A sum of squares for two coupled anharmonic coordinates

(a) A particle in two dimensions has H = −∇² + V with V = 9x⁴ + y⁴/2 + xy²/2 + y²/4 (ħ²/2m = 1). E₀ is its lowest energy. Enclose E₀ between a sum of squares and a Gaussian.
(b) As in (a), with V = 9x⁴ + y⁴/2 + xy²/2 + 4y².
(c) As in (a), with V = 9x⁴ + y⁴/2 + xy²/2 + 9y².

Bounds are rounded outwards (lower ones down, upper ones up). Gaps and percentages come from the rounded numbers as printed.

(a) For any real vector field W, H = ΣAᵢ†Aᵢ + U with Aᵢ = ∂ᵢ + Wᵢ and U = V + div W − |W|². So E₀ ≥ min U.

W = (x, y) has div W = 2 and |W|² = x² + y², so
  U = 9x⁴ + y⁴/2 + xy²/2 − x² − 3y²/4 + 2
    = 9(x² − 1/9)² + (1/2)(y² + x/2 − 3/4)² + (7/8)(x + 3/14)² + 395/252
and E₀ ≥ 395/252 > 1.56.

W = (2x, y) has div W = 3 and |W|² = 4x² + y², so
  U = 9x⁴ + y⁴/2 + xy²/2 − 4x² − 3y²/4 + 3
    = 9(x² − 5/18)² + (1/2)(y² + x/2 − 3/4)² + (7/8)(x + 3/14)² + 125/63
and E₀ ≥ 125/63 > 1.98.

W = (2x + 1/10, y) has div W = 3 and |W|² = 4x² + y² + 2x/5 + 1/100, so
  U = 9x⁴ + y⁴/2 + xy²/2 − 4x² − 3y²/4 − 2x/5 + 299/100
    = 9(x² − 1/4)² + (1/2)(y² + x/2 − 3/4)² + (3/8)(x − 1/30)² + 103/48
and E₀ ≥ 103/48 > 2.14.

W = (y²/6 + 2x, 5y/6) has div W = 17/6 and |W|² = y⁴/36 + 2xy²/3 + 4x² + 25y²/36, so
  U = 9x⁴ + 17y⁴/36 − xy²/6 − 4x² − 4y²/9 + 17/6
    = 9(x² − 17/72)² + (17/36)(y² − 3x/17 − 8/17)² + (4/17)(x − 1/6)² + 1279/576
and E₀ ≥ 1279/576 > 2.22.

Upper bound. Let ψ² be Gaussian with variances (α, β) and mean (x₀, 0), so that its kinetic energy is 1/(4α) + 1/(4β). Here ⟨V⟩ = 9x₀⁴ + 54x₀²α + 27α² + 3β²/2 + x₀β/2 + β/4. With α = 1/6, β = 1/2 and x₀ = 0, E₀ ≤ (3/2 + 1/2) + (3/4 + 3/8 + 1/8) = 13/4 = 3.25.

So 2.22 ≤ E₀ ≤ 3.25, a gap of 33% of the zero-point energy. Numerically (uncertified) E₀ ≈ 3.155. On the same scale the lower bounds 1.56, 1.98, 2.14 and 2.22 miss it by 51%, 37%, 32% and 30%, and the upper by 3.0%.

(b) W = (2x, 2y) has div W = 4 and |W|² = 4x² + 4y², so
  U = 9x⁴ + y⁴/2 + xy²/2 − 4x² + 4
    = 9(x² − y²/72 − 2/9)² + (287/576)(y² − 88/287)² + (1/4)(xy + y)² + 1007/287
and E₀ ≥ 1007/287 > 3.508.

Upper bound. Here ⟨V⟩ = 9x₀⁴ + 54x₀²α + 27α² + 3β²/2 + x₀β/2 + 4β. With α = 1/6, β = 1/4 and x₀ = 0, E₀ ≤ (3/2 + 1) + (3/4 + 3/32 + 1) = 139/32 < 4.344.

So 3.508 ≤ E₀ ≤ 4.344, a gap of 19% of the zero-point energy. Numerically (uncertified) E₀ ≈ 4.2903. On the same scale the lower bound misses it by 18%, and the upper by 1.3%.

(c) W = (5x/2, 5y/2) has div W = 5 and |W|² = 25x²/4 + 25y²/4, so
  U = 9x⁴ + y⁴/2 + xy²/2 − 25x²/4 + 11y²/4 + 5
    = 9(x² − y²/9 − 25/72)² + (7/18)(y² + 1/14)² + 2(xy + y/8)² + 63y²/32 + 1753/448
and E₀ ≥ 1753/448 > 3.912.

W = (2x, 3y) has div W = 5 and |W|² = 4x² + 9y², so
  U = 9x⁴ + y⁴/2 + xy²/2 − 4x² + 5
    = 9(x² − y²/72 − 2/9)² + (287/576)(y² − 88/287)² + (1/4)(xy + y)² + 1294/287
and E₀ ≥ 1294/287 > 4.508.

Upper bound. Here ⟨V⟩ = 9x₀⁴ + 54x₀²α + 27α² + 3β²/2 + x₀β/2 + 9β. With α = 1/6, β = 1/6 and x₀ = 0, E₀ ≤ (3/2 + 3/2) + (3/4 + 1/24 + 3/2) = 127/24 < 5.292.

So 4.508 ≤ E₀ ≤ 5.292, a gap of 15% of the zero-point energy. Numerically (uncertified) E₀ ≈ 5.2457. On the same scale the lower bounds 3.912 and 4.508 miss it by 25% and 14%, and the upper by 0.88%.